How much frustration a ferromagnet on a six-coordinated hexagonal net survives, J = (J₁, −1, −1)

Spins 1/2 sit on an infinite six-coordinated hexagonal net. Its 3D cell has six sites (A1 to A6), and A5(1,1,0) is A5 shifted by (1,1,0) cells. Each cell's 18 bonds form three symmetry classes:
class 1, J₁ > 0: A1–A5, A1–A6, A2–A3, A2–A4, A3–A4, A5–A6 (making triangles)
class 2, J₂ = −1: A1–A5(1,1,0), A1–A6(0,1,0), A2–A3(1,1,0), A2–A4(1,0,0), A3–A4(0,−1,0), A5–A6(−1,0,0) (making triangles)
class 3, J₃ = −1: A1–A2, A1–A2(0,0,−1), A3–A6, A3–A6(0,0,1), A4–A5, A4–A5(0,0,1) (making chains)
H = Σ J Sᵢ·Sⱼ counts each bond once, with ħ = 1. Bound J₁*, the largest J₁ at which the fully polarized state is a ground state.

Bounds are rounded outwards (lower ones down, upper ones up), and a tiny safety margin can shift even round values. Gaps come from the printed bounds.

Let p₁, p₂, p₃ average the singlet projector Π = 1/4 − S·S by class. A cell's energy exceeds the polarized state's by −6J₁p₁ + 6p₂ + 6p₃. Three spins obey aΠ₁₂ + bΠ₂₃ ≥ Π₁₃/(1/a + 1/b) for a, b > 0, like conductances in series. The path A1–A6(0,1,0)–A3(0,1,0)–A4–A5 spans a class-1 bond. Sharing each ferromagnetic coupling among that path's symmetry copies gives 1/2 to each of its two class-2 bonds and 1/2 to each of its two class-3 bonds. So J₁* ≥ 1/(2 × 2 + 2 × 2) = 1/8.

To test magnons of long wavelength, tilt the spins by small angles proportional to u = 0, 1, 0, −3, −3, 1 on A1, A2, A3, A4, A5, A6, growing by 4, −2 and 0 per cell along the axes. A bond's Π is then proportional to (Δu)², and by class Σ(Δu)² is 2 × 1² + 2 × 3² + 2 × 4² = 52, 4 × 1² = 4 and 4 × 1² = 4. So J₁* ≤ (4 + 4)/52 = 2/13 < 0.154.

This optimized state lies below the polarized one for J₁ over its entry, by interval arithmetic.
state | J₁* ≤
one magnon, with Bloch phases (1°, 1°, 0°) per cell | 0.153
A search for compact bound states of two, three or four magnons found none that beats one magnon.

Spread the coefficients of −6J₁p₁ + 6p₂ + 6p₃ over a cluster to make an operator W, perhaps with added terms whose weights cancel over equivalent places. If W ≥ 0, then summing its symmetry copies shows that no state lies below the polarized one, so J₁* ≥ J₁. Here are six of 19 clusters tried with tuned weights, each the best trade-off of bound and simplicity in its size range, except V, picked as a weaker contrast:
I, a pentagon: A1, A2, A4, A3(0,1,0), A6(0,1,0)
II, a square with four of its 14 neighbours: A1, A2, A3, A6, A4(1,0,0), A5(1,0,0), A2(0,0,−1), A6(0,0,1)
III, a class-3 bond with six of its ten neighbours and two further sites: A1, A2, A4, A6, A3, A5, A4(1,0,0), A6(0,1,0), A3(0,1,0), A5(1,0,0)
IV, a hexagon with six of its 18 neighbours: A1, A5, A6(−1,0,0), A1(−1,0,0), A5(0,1,0), A6(0,1,0), A4, A2(−1,0,0), A3(0,1,0), A4(0,0,−1), A2(−1,0,−1), A3(0,1,−1)
V, a class-3 bond with eight of its ten neighbours and two further sites: A1, A2, A4, A6, A3, A5, A4(1,0,0), A6(0,1,0), A1(0,0,1), A2(0,0,−1), A3(0,1,0), A5(1,0,0)
VI, a class-3 bond with eight of its ten neighbours and four further sites: A1, A2, A4, A6, A3, A5, A3(1,1,0), A5(1,1,0), A4(1,0,0), A6(0,1,0), A3(0,1,0), A5(1,0,0), A4(1,1,0), A6(1,1,0)
The table has the best J₁ at which a search by Newton's method certified each, to 0.001, with the number of free weights in brackets.
cluster | sites | equal weights | tuned weights | added pair terms | added four-site terms | gap relative to 0.153 | seconds
I | 5 | 0.124 | 0.124 (2) | 0.124 (3) | none free | 19% | 0.1
II | 8 | 0.086 | 0.124 (2) | 0.124 (4) | 0.124 (10) | 19% | 0.5
III | 10 | 0.059 | 0.138 (5) | 0.140 (12) | not run | 8.5% | 2
IV | 12 | 0.133 | 0.142 (1) | 0.142 (2) | not run | 7.2% | 0.6
V | 12 | 0.049 | 0.138 (6) | 0.143 (18) | not run | 6.5% | 4
VI | 14 | 0.049 | 0.142 (9) | 0.152 (28) | not run | 0.65% | 7

At J₁ = 0.14, number the sites of IV from 1 to 12 and share out these weights evenly:
Π, class 1, total −0.84: −0.84 over 1–2, 3–4, 5–6
Π, class 2, total 6: 3 over 1–6, 2–3, 4–5; 3 over 7–8, 7–9, 8–9, 10–11, 10–12, 11–12
Π, class 3, total 6: 6 over 2–7, 2–10, 4–8, 4–11, 6–9, 6–12
Interval Cholesky factorization proves W ≥ 0.0041 outside the polarized multiplet, where it vanishes, so J₁* ≥ 0.14. The table's 0.142 comes from a separate certificate at that J₁, with the weights tuned to seven decimals.

The best lower bound is the table's entry for VI with added pair terms, whose certificate isn't printed. So 0.152 ≤ J₁* ≤ 0.153. The two sides are only 0.001 apart.